Choosing N-representability conditions beyond P, Q and G: one C=C bond and one N–N π bond of the molecule C=C1N=NC1S with its H7–C1–C2–N3 dihedral at 50°

The molecule C₃H₄N₂S (SMILES C=C1N=NC1S, with its heavy atoms numbered from the left), turned about its C1–C2 bond so that the dihedral H7–C1–C2–N3 is 50° (from 6°). Bond lengths in Å: C1–C2 1.32; N3–N4 1.26. We keep 6 electrons in 6 atom-centred combinations of RHF/6-31G orbitals, and freeze the other 46. They are 1 = sp(C1→C2), 2 = sp(C2→C1), 3 = p(N3), 4 = p(N4), 5 = p(C1), 6 = p(C2).

H = Σ h_pq E_pq + ½ Σ (pq|rs)(E_pq E_rs − δ_qr E_ps), where E_pq = a_p†a_q + b_p†b_q, and a and b annihilate up and down electrons. Our bounds are for this finite model, defined by these rounded integrals, with h_pq = h_qp, (pq|rs) = (qp|rs) = (rs|pq) and all others zero. Repulsion integrals under 2 were replaced by their mean field. All energies are in millihartree.
h11 = −2366, h22 = −2579, h33 = −1922, h44 = −1675, h55 = −2057, h66 = −2334, h12 = −671, h13 = 9, h14 = −1, h15 = 8, h16 = −3, h23 = −17, h24 = 3, h25 = 1, h26 = 6, h34 = −152, h35 = 12, h36 = −111, h45 = −3, h46 = 1, h56 = −110
(11|11) = 833, (11|22) = 560, (11|33) = 227, (11|44) = 175, (11|55) = 618, (11|66) = 415, (22|22) = 870, (22|33) = 304, (22|44) = 227, (22|55) = 411, (22|66) = 649, (33|33) = 725, (33|44) = 361, (33|55) = 201, (33|66) = 328, (44|44) = 716, (44|55) = 157, (44|66) = 246, (55|55) = 607, (55|66) = 335, (66|66) = 640
(12|12) = 15, (15|15) = 74, (16|16) = 3, (25|25) = 3, (26|26) = 83, (34|34) = 5, (36|36) = 3, (56|56) = 5
(11|12) = 21, (11|14) = 2, (11|16) = 4, (11|23) = −3, (11|35) = 2, (11|36) = −7, (11|45) = 5, (11|46) = −3, (11|56) = −9, (22|12) = 21, (22|23) = −5, (22|34) = −2, (22|36) = −14, (22|46) = −3, (22|56) = −10, (33|12) = −2, (33|13) = 2, (33|15) = −6, (33|16) = −2, (33|23) = 2, (33|24) = 2, (33|26) = −5, (33|34) = −16, (33|35) = 3, (33|36) = −8, (33|46) = 3, (33|56) = −5, (44|12) = −3, (44|26) = 3, (44|34) = −16, (44|45) = 6, (44|56) = −4, (55|14) = 2, (55|16) = 3, (55|35) = 2, (55|36) = −4, (55|45) = 4, (55|46) = −3, (55|56) = −12, (66|12) = 2, (66|26) = −5, (66|34) = −2, (66|36) = −7, (66|56) = −13
(12|56) = 6, (15|16) = 6, (15|23) = −2, (15|25) = 5, (15|26) = 23, (16|25) = 3, (16|26) = 6, (23|26) = −6, (25|26) = 6, (26|46) = −2

How cheaply can we bound the energy E of the lowest singlet to within 0.4? The variational 2-RDM (two-electron reduced density matrix) lower bound, or bootstrap, is a semidefinite program. Its unknowns are the one- and two-body moments (expectation values), and it minimizes ⟨H⟩ under conditions that the true state meets. The moments that it finds, the minimizer, need not be those of any state. They can be taken real, and averaged over spin rotations. We start with the sum rules ⟨N⟩ = 6, ⟨E_pq N⟩ = 6⟨E_pq⟩ and ⟨S²⟩ = 0, and with ⟨O†O⟩ ≥ 0 for every O that removes two electrons (the P condition), adds two (Q) or moves one (G). At each step we try further conditions, going on to larger ones, up to a limit, if none gains much. We shortlist them by their results, and from that list keep the cheapest that meets the target, or else the cheapest that gains at least three quarters as much as the best.

For orbital 1, say, α1 = a1†a1, β1 = b1†b1, α1′ = 1 − α1, n1 = E11, q1 = n1 − 1, and S1 is its spin. A configuration lists the number of electrons in each orbital. The upper bound comes from a trial state, here the lowest singlet eigenvector, at −9428.199. Its main configurations, with their weights rounded down, are 111111 25.6%, 021111 10.8%, 201111 9.5%, 111102 5.8%, 111120 5.1%, 110211 4.8%. Numbers are computed in floating point unless they are called proved. Proved bounds are rounded outwards. Unproved energies and gains can be off by 1 in their last digit, as we round them so that they add up. Working uses the printed numbers, an expectation value given without working uses the unrounded moments, and a 0 may be a small number rounded.

Step 1. P, Q and G give −9432.790, which leaves a gap of 4.591. We show a few of the moments, rounded, in units of 10⁻⁵. We mostly pick ones that differ a lot from the trial state's, or that a test below depends on.
moment | meaning | trial state | minimizer
q3q6 | excess electrons in p(N3) times excess electrons in p(C2) | −5508 | −5851
S1·S6 | spin correlation of sp(C1→C2) and p(C2) | −2154 | −2971
S3·S6 | spin correlation of p(N3) and p(C2) | −7769 | −10776
S4·S5 | spin correlation of p(N4) and p(C1) | −10181 | −13026
S4·S6 | spin correlation of p(N4) and p(C2) | 4518 | 6357
E63 | an electron from p(N3) to p(C2) | 32101 | 34004
E62² | a pair from sp(C2→C1) to p(C2) | −1111 | −1924
Against the trial state, the minimizer changes the terms of H that move no electrons by −8.67. Among the others, it saves most on moving an electron from p(N3) to p(C2) (−5.42).

Erdahl's T1 condition is ⟨O†O + OO†⟩ ≥ 0 for any sum O of products of three annihilators. The three-body terms cancel. T2 is like T1, but for products of a creator followed by two annihilators. The negative eigenvalues of the whole T1 matrix, over spin orbitals, add up to −11852 in those units, with most weight on products of the orbitals 345 (8%), 346 (8%), 456 (5%) and 356 (5%). Those of T2 add up to −58001, led by 6†34 (3%), 4†34 (3%), 5†34 (3%) and 3†34 (3%).

To find the numbered tests, we scan thousands of simple inequalities at the minimizer, and pick a few that it breaks, favouring short ones with a large estimated gain.

(1) X = α3 + α4 + α6 − 1 takes integer values, so X(X − 1) ≥ 0.
⟨½X(X − 1)⟩ = ⟨1 − α3 − α4 − α6 + α3α4 + α3α6 + α4α6⟩ = 100000 − 49817 − 50528 − 50521 + 3084 + 20114 + 27623 = −45, which is impossible. The trial state gives 14.3. Mixing in 45/59.3 ≈ 76% of the trial state would repair it, so alone it can close at most that much of the gap.

(2) This tests the amplitude for moving two electrons from sp(C1→C2) and sp(C2→C1) to p(N3) and p(N4) with the T1 operators u = a1a2a6 and v = a3a4a6, writing (u,v) for ⟨u†v + vu†⟩.
(u,u) = ⟨α1α2α6 + α1′α2′α6′⟩ = ⟨1 − α1 − α2 − α6 + α1α2 + α1α6 + α2α6⟩ = 100000 − 48696 − 51302 − 50521 + 51 + 25052 + 25370 = −46, which is already impossible
(v,v) = ⟨α3α4α6 + α3′α4′α6′⟩ = ⟨1 − α3 − α4 − α6 + α3α4 + α3α6 + α4α6⟩ = 100000 − 49817 − 50528 − 50521 + 3084 + 20114 + 27623 = −45, which is already impossible
(u,v) = ⟨a3†a4†a2a1⟩ = 77
For O = u − v, (O,O) = −46 + (−45) − 2(77) = −245, which is impossible. The trial state gives 4.9.

Braces limit O to some orbitals. Three sets in braces give the orbitals for each of O's three factors. Doublet or quartet limits O to that spin. We can ask that a few orbitals have a positive reduced density matrix, with only the electron numbers and spins that the other orbitals can complete. Its higher moments are new unknowns, shared with any other condition on those orbitals.
A condition's cost is its number of Lagrange multipliers: one for an equation or inequality, and r(r + 1)/2 for each spin block with r rows, which makes 2034 for P, Q and G. Its least eigenvalue is that of its matrix at the current minimizer, in the moments' units, with a row for each distinct product of operators. Its gain is the rise in the bound when we add it and solve again. A density matrix has a row for each allowed state. Higher moments are chosen to make the least eigenvalue as large as possible, even where kept conditions share them.
To search for good orbitals for a type of condition, we estimate the gains of many choices, solve with up to three of the most promising, and list the best. Other candidates may just take the orbitals of a numbered test. In all we solve with 18 conditions, and list 8.
condition | cost | least eigenvalue | gain
(1) alone | 1 | – | 0.150
(2) with any coefficients | 3 | −123 | 0.313
quartet T2 on {1,2} | 3 | 77 | 0.000
T1 on {3,4,6} | 37 | −202 | 0.686
T1 on {6}{1,3}{2,4} | 46 | −123 | 0.487
density matrix of {3,4,6} | 105 | −47 | 1.402
T1 on {4,6}{4,6}{1,3,5,6} | 111 | −467 | 1.386
doublet T1 on {3,6}{4,6}{3,4,5} | 120 | −482 | 1.141
We keep the density matrix of {3,4,6}, and the gap falls to 3.189.

Step 2. The unit is now 10⁻⁴.
moment | meaning | trial state | minimizer
q3q6 | excess electrons in p(N3) times excess electrons in p(C2) | −551 | −580
q4q5 | excess electrons in p(N4) times excess electrons in p(C1) | −229 | −244
S3·S6 | spin correlation of p(N3) and p(C2) | −777 | −921
S4·S5 | spin correlation of p(N4) and p(C1) | −1018 | −1182
E63 | an electron from p(N3) to p(C2) | 3210 | 3310

The negative eigenvalues of T1 add up to −818, led by 345 (8%), 126 (7%), 346 (7%) and 125 (6%). Those of T2 add up to −3714, led by 3†34 (2%), 5†34 (2%), 6†34 (2%) and 6†12 (2%).

(3) This tests the amplitude for moving an electron from sp(C2→C1) to p(C2) with the T1 operators u = a3a4a6 and v = a2a3a4.
(u,u) = ⟨α3α4α6 + α3′α4′α6′⟩ = ⟨1 − α3 − α4 − α6 + α3α4 + α3α6 + α4α6⟩ = 0
(v,v) = ⟨α2α3α4 + α2′α3′α4′⟩ = ⟨1 − α2 − α3 − α4 + α2α3 + α2α4 + α3α4⟩ = 283
(u,v) = ⟨−a6†a2 + a6†a2α3 + a6†a2α4⟩ = −31
For O = 13u + v, (O,O) = 169(0) + 283 + 26(−31) = −523, which is impossible. The trial state gives 47.

(4) X = α3 + α4 + α5 − 1 takes integer values, so X(X − 1) ≥ 0.
⟨½X(X − 1)⟩ = ⟨1 − α3 − α4 − α5 + α3α4 + α3α5 + α4α5⟩ = 10000 − 4976 − 5052 − 4918 + 291 + 2620 + 2030 = −5, which is impossible. The trial state gives 1.4.

We solve with 15 conditions, and list 7.
condition | cost | least eigenvalue | gain
(3) alone | 1 | – | 0.193
(4) for every choice of orbitals | 20 | – | 0.073
doublet T2 on {1,2,3,4}†{1}{2} | 36 | −7.8 | 0.023
quartet T2 on {1,2,5} | 45 | −4.7 | 0.137
density matrix of {1,2,6} | 105 | −0.73 | 0.600
T1 on {2}{1,3,5}{2,5,6} | 120 | −6.9 | 0.741
T2 on {3,5}†{3,4}{3,6} | 126 | −21 | 0.244
We keep the density matrix of {1,2,6}, and the gap falls to 2.589.

Step 3.
moment | meaning | trial state | minimizer
q2q6 | excess electrons in sp(C2→C1) times excess electrons in p(C2) | −550 | −583
S1·S2 | spin correlation of sp(C1→C2) and sp(C2→C1) | −4098 | −4117
S3·S6 | spin correlation of p(N3) and p(C2) | −777 | −877
S4·S5 | spin correlation of p(N4) and p(C1) | −1018 | −1112
E63 | an electron from p(N3) to p(C2) | 3210 | 3293

The negative eigenvalues of T1 add up to −729, led by 345 (9%), 346 (7%), 126 (7%) and 356 (5%). Those of T2 add up to −3340, led by 3†34 (3%), 5†34 (3%), 4†34 (2%) and 5†56 (2%).

(5) This tests the amplitude for moving an electron from sp(C1→C2) to p(N3) with the T1 operators u = a1a2a6 and v = a2a3a6.
(u,u) = ⟨α1α2α6 + α1′α2′α6′⟩ = ⟨1 − α1 − α2 − α6 + α1α2 + α1α6 + α2α6⟩ = 10000 − 4868 − 5132 − 5052 + 9 + 2527 + 2516 = 0
(v,v) = ⟨α2α3α6 + α2′α3′α6′⟩ = ⟨1 − α2 − α3 − α6 + α2α3 + α2α6 + α3α6⟩ = 10000 − 5132 − 4977 − 5052 + 2543 + 2516 + 2080 = 1978
(u,v) = ⟨a3†a1 − a3†a1α2 − a3†a1α6⟩ = −21 − (−111) − 2 = 88
For O = 20u − v, (O,O) = 400(0) + 1978 − 40(88) = −1542, which is impossible. The trial state gives 777. So alone it can close at most 1542/2319 ≈ 66% of the gap.

We solve with 27 conditions, and list 12.
condition | cost | least eigenvalue | gain
(5) alone | 1 | – | 0.152
quartet T2 on {1,2} | 3 | 11 | 0.000
(5) with any coefficients | 3 | −4.0 | 0.239
density matrix of {1,3} | 15 | 375 | 0.000
T1 on {4,5,6} | 37 | −8.0 | 0.027
doublet T1 on {4,6}{3,5,6}{3,5,6} | 120 | −31 | 0.251
T1 on {2}{1,3,5}{2,5,6} | 120 | −5.6 | 0.469
T2 on {3,5}†{3,5}{4,6} | 172 | −27 | 0.241
T1 on {1,2,5,6} | 220 | −8.2 | 0.555
density matrices of {1,2,5}, {3,4,5} and {4,5,6} | 315 | −2.6 | 0.395
doublet T1 on {3,5,6}{3,5,6}{1,2,4,5,6} | 630 | −36 | 0.750
T2 on {3,4,5}†{3,5}{3,4,6} | 681 | −29 | 0.251
We keep doublet T1 on {3,5,6}{3,5,6}{1,2,4,5,6}, and the gap falls to 1.839.

Step 4.
moment | meaning | trial state | minimizer
q2q6 | excess electrons in sp(C2→C1) times excess electrons in p(C2) | −550 | −575
S1·S2 | spin correlation of sp(C1→C2) and sp(C2→C1) | −4098 | −4117
S1·S4 | spin correlation of sp(C1→C2) and p(N4) | −50 | −82
S2·S4 | spin correlation of sp(C2→C1) and p(N4) | 46 | 75
E63 | an electron from p(N3) to p(C2) | 3210 | 3268
Against the trial state, the minimizer changes the terms of H that move no electrons by −2.41. Among the others, it saves most on moving an electron from p(N3) to p(C2) (−1.67), then an electron from sp(C2→C1) to p(N3) (−0.68).

The negative eigenvalues of T1 add up to −386, led by 126 (7%), 125 (7%), 123 (7%) and 345 (6%). Those of T2 add up to −1756, led by 4†34 (3%), 3†34 (3%), 5†12 (3%) and 6†12 (2%).

(6) This tests the amplitude for moving two electrons from p(N3) and p(N4) to sp(C1→C2) and p(C2) with the T1 operators u = a1a2a6 and v = a2a3a4.
(u,u) = ⟨α1α2α6 + α1′α2′α6′⟩ = ⟨1 − α1 − α2 − α6 + α1α2 + α1α6 + α2α6⟩ = 0
(v,v) = ⟨α2α3α4 + α2′α3′α4′⟩ = ⟨1 − α2 − α3 − α4 + α2α3 + α2α4 + α3α4⟩ = 278
(u,v) = ⟨−a1†a6†a4a3⟩ = −25
For O = 16u + v, (O,O) = 256(0) + 278 + 32(−25) = −522, which is impossible. The trial state gives 158. So alone it can close at most 522/680 ≈ 77% of the gap.

T2′ extends T2 by letting each of its two squares add its own single annihilators, on any of the same orbitals, to O.
We solve with 26 conditions, and list 10.
condition | cost | least eigenvalue | gain
(6) alone | 1 | – | 0.110
T1 on {2}{1,3}{4,6} | 46 | −3.3 | 0.195
density matrix of {1,2,3} | 105 | −0.59 | 0.462
T1 on {1,2,5,6} | 220 | −5.8 | 0.456
quartet T2 on {1,2,5,6} | 300 | −8.3 | 0.473
T2′ on {1,2,5} | 606 | −3.0 | 0.070
doublet T1 on {2,5,6}{1,2,4,6}{1,4,5,6} | 741 | −8.7 | 0.496
T2 on {1,2,3,5,6}†{1,2}{1,5} | 750 | −6.4 | 0.260
T1 on {1,2,3,5,6} | 875 | −10 | 0.888
T2 on {1,2,4,5,6}†{1,2}{1,3,5} | 1865 | −9.2 | 0.511
We keep T1 on {1,2,3,5,6}, and the gap falls to 0.951.

Step 5.
moment | meaning | trial state | minimizer
q3q5 | excess electrons in p(N3) times excess electrons in p(C1) | −46 | −10
S1·S3 | spin correlation of sp(C1→C2) and p(N3) | 37 | 47
S3·S6 | spin correlation of p(N3) and p(C2) | −777 | −801
E63 | an electron from p(N3) to p(C2) | 3210 | 3238
E62² | a pair from sp(C2→C1) to p(C2) | −111 | −130

The negative eigenvalues of T1 add up to −239, led by 124 (6%), 244 (6%), 345 (6%) and 123 (5%). Those of T2 add up to −1214, led by 4†34 (3%), 3†34 (3%), 4†35 (3%) and 3†24 (3%).

We solve with 13 conditions, and list 6.
condition | cost | least eigenvalue | gain
density matrix of {3,4,5} | 105 | −0.39 | 0.065
T1 on {1,5}{3,5}{1,2,4,6} | 406 | −3.8 | 0.091
density matrix of {1,3,5,6} | 860 | −0.14 | 0.428
T1 on {2,3,4,5,6} | 875 | −8.4 | 0.122
quartet T2 on {1,3,4,6}†{1,3,4,5,6}{2,3,4,5,6} | 1830 | −9.3 | 0.256
all of T1 | 2695 | −19 | 0.431
We keep the density matrix of {1,3,5,6}, and the gap falls to 0.523.

Step 6. The unit is now 10⁻⁵.
moment | meaning | trial state | minimizer
q1q5 | excess electrons in sp(C1→C2) times excess electrons in p(C1) | −5551 | −5634
S1·S3 | spin correlation of sp(C1→C2) and p(N3) | 368 | 570
S2·S3 | spin correlation of sp(C2→C1) and p(N3) | −385 | −582
S2·S5 | spin correlation of sp(C2→C1) and p(C1) | −2256 | −2326
E63 | an electron from p(N3) to p(C2) | 32101 | 32302

The negative eigenvalues of T1 add up to −3107, led by 124 (7%), 244 (5%), 123 (5%) and 356 (5%).

(7) This tests the amplitude for moving an electron from sp(C2→C1) to p(N4) with the T1 operators u = a1a2a5, v = a1a3a4 and w = a1a4a5.
(u,u) = ⟨α1α2α5 + α1′α2′α5′⟩ = ⟨1 − α1 − α2 − α5 + α1α2 + α1α5 + α2α5⟩ = 13
(v,v) = ⟨α1α3α4 + α1′α3′α4′⟩ = ⟨1 − α1 − α3 − α4 + α1α3 + α1α4 + α3α4⟩ = 2568
(w,w) = ⟨α1α4α5 + α1′α4′α5′⟩ = ⟨1 − α1 − α4 − α5 + α1α4 + α1α5 + α4α5⟩ = 20003
(u,v) = ⟨a2†a5†a4a3⟩ = −194
(u,w) = ⟨−a4†a2 + a4†a2α1 + a4†a2α5⟩ = 648
(v,w) = ⟨a5†a3 − a5†a3α1 − a5†a3α4⟩ = −6409
For O = 20u − v − w, (O,O) = 400(13) + 2568 + 20003 − 40(−194) − 40(648) + 2(−6409) = −3207, which is impossible. The trial state gives 2982. So alone it can close at most 3207/6189 ≈ 52% of the gap.

We solve with 6 conditions, and list 5.
condition | cost | least eigenvalue | gain
(7) alone | 1 | – | 0.007
(7) with any coefficients | 6 | −8.1 | 0.011
density matrix of {1,2,3,6} | 860 | −0.71 | 0.197
doublet T1 | 2485 | −242 | 0.192
all of T1 | 2695 | −242 | 0.216
We keep the density matrix of {1,2,3,6}, and the gap falls to 0.326.

These six additions cost 3435, and meet the target. Leaving out each addition in turn would lose 0.203, 0.000, 0.025, 0.229, 0.431 and 0.197. So doublet T1 on {3,5,6}{3,5,6}{1,2,4,5,6}, the costliest that the target can spare, could now be dropped, which would save 630 and leave a gap of 0.351. For comparison, P, Q and G would leave 0.560 with all of T1 at a cost of 2695, or 0.056 with all of T2′ at a cost of 30201.

For the conditions that we kept, the Lagrange multipliers write H as a constant plus terms with nonnegative expectation values (a sum-of-squares certificate, too long to print). Rounding them and the trial state, checking in exact arithmetic and rounding the result outwards proves −9428.526 ≤ E ≤ −9428.199.
Evaluating the certificate in the trial state shows where the remaining gap is, rounded so as to add up: 0.019 in P, 0.016 in Q, 0.142 in G, 0.022 in the density matrix of {3,4,6}, 0.029 in doublet T1 on {3,5,6}{3,5,6}{1,2,4,5,6}, 0.061 in T1 on {1,2,3,5,6}, 0.017 in the density matrix of {1,3,5,6} and 0.020 in the density matrix of {1,2,3,6}. The other condition has under 0.001.